Temple and Schur bounds for Cu₂Mn₂ as a square

Sites 1, 4 are Cu²⁺ (s = 1/2); sites 2, 3 are Mn²⁺ (s = 5/2). H = Σ J Sᵢ·Sⱼ over 4 bonds (model values, cm⁻¹):
J = 30 on 1–4, 3–4
J = 26 on 1–2
J = 7 on 2–3
Bound E(S), the lowest energy of total spin S, and find the ground state's spin.

Bounds are rounded outwards (lower ones down, upper ones up), and the squared elements w and the terms of Schur's sum are rounded up. Errors and differences come from the printed numbers.

With S(…) summing spins, H is H₀ = 26 S₁·S₂ + 30 S₃·S₄ + 7 S(1,2)·S(3,4) plus V = −7 S₁·S₃ + 23 S₁·S₄ − 7 S₂·S₄. If S(1,2) and S(3,4) have spins a and b, H₀ has Kambe's levels ε = 9.5 a(a+1) + 11.5 b(b+1) + 3.5 S(S+1) − 266. Piece by piece,
  −7 S₁·S₃ ≥ −7×(1/2)×(5/2) = −8.75
  23 S₁·S₄ ≥ −23×(1/2)×(1/2 + 1) = −17.25
  −7 S₂·S₄ ≥ −7×(5/2)×(1/2) = −8.75
So V ≥ −8.75 − 17.25 − 8.75 = −34.75.

By Weyl, a sector's nth level is at least its nth ε − 34.75; ρ is this bound for n = 2. Its first Kambe state has ⟨H⟩ = η ≥ E, where each bond of V adds J × projection factors × the dot product of the groups it joins. V's squared elements w to other states follow from 6j symbols, and only nonzero ones are listed. Temple gives E ≥ η − Σw/(ρ − η) if η < ρ. The Schur complement gives E ≥ L if L < ρ and Σ w/(ε − 34.75 − L) ≤ η − L.

S = 1, 4 multiplets: (a, b) = (2, 2) at ε = −133, (3, 2) at −76, (2, 3) at −64, (3, 3) at −7.
  η = −133 − 7×(−1/6)×(7/6)×(−5) + 23×(−1/6)×(−1/6)×(−5) − 7×(7/6)×(−1/6)×(−5) = −5393/36, between −149.8056 and −149.8055, and ρ = −110.75.
  To (3, 2) at −76: w = (−7×7 − 23 − 7)²×7/648 < 67.419
  To (2, 3) at −64: w = (−7 − 23 − 7×7)²×7/648 < 67.419
  To (3, 3) at −7: w = (−7 − 23 − 7)²×35/162 < 295.78
  Temple: E ≥ −149.8056 − 430.618/39.0555 ≥ −160.84.
  Schur: L = −155.13 works, as 67.419/44.38 + 67.419/56.38 + 295.78/113.38 ≤ 1.5192 + 1.1958 + 2.6088 = 5.3238 ≤ 5.3244.

S = 0, 2 multiplets: (a, b) = (2, 2) at ε = −140, (3, 3) at −14.
  η = −140 − 7×(−1/6)×(7/6)×(−6) + 23×(−1/6)×(−1/6)×(−6) − 7×(7/6)×(−1/6)×(−6) = −961/6, between −160.167 and −160.166, and ρ = −48.75.
  To (3, 3) at −14: w = (−7 − 23 − 7)²×35/144 < 332.8
  Temple: E ≥ −160.167 − 332.8/111.416 ≥ −163.16.
  Schur: L = −163.08 works, as 332.8/114.33 ≤ 2.911 ≤ 2.913.

S = 2, 4 multiplets: (a, b) = (2, 2) at ε = −119, (3, 2) at −62, (2, 3) at −50, (3, 3) at 7.
  η = −119 − 7×(−1/6)×(7/6)×(−3) + 23×(−1/6)×(−1/6)×(−3) − 7×(7/6)×(−1/6)×(−3) = −1549/12, between −129.0834 and −129.0833, and ρ = −96.75.
  To (3, 2) at −62: w = (−7×7 − 23 − 7)²×1/36 < 173.37
  To (2, 3) at −50: w = (−7 − 23 − 7×7)²×1/36 < 173.37
  To (3, 3) at 7: w = (−7 − 23 − 7)²×1/6 < 228.17
  Temple: E ≥ −129.0834 − 574.91/32.3333 ≥ −146.87.
  Schur: L = −138.52 works, as 173.37/41.77 + 173.37/53.77 + 228.17/110.77 ≤ 4.1506 + 3.2243 + 2.0599 = 9.4348 ≤ 9.4366.

Diagonalization certifies −153.124 ≤ E(1) ≤ −153.123. Errors from that upper end, relative to η − E ≈ −149.8055 + 153.123 = 3.3175, with Schur and Ritz keeping the lowest Kambe states exactly:
  Weyl: ≥ −167.75 (441%)
  Temple: ≥ −160.84 (233%)
  1 state: ≥ −155.13 (60%), ≤ −149.8055 (100%)
  2 states: ≥ −154.44 (40%), ≤ −150.61 (76%)
  3 states: ≥ −153.90 (23%), ≤ −151.33 (54%)
Second-order perturbation theory, −149.8055 − 67.419/57 − 67.419/69 − 295.78/126 ≈ −154.31, is too low by 36% of η − E.

For other spins Weyl gives E(3) ≥ −132.75 from (2, 2), E(4) ≥ −104.75 from (2, 2), E(5) ≥ −12.75 from (3, 2), and no less for the rest. So S = 0 is lowest, by between −153.124 + 160.166 = 7.042 and −153.123 + 163.08 = 9.957 cm⁻¹.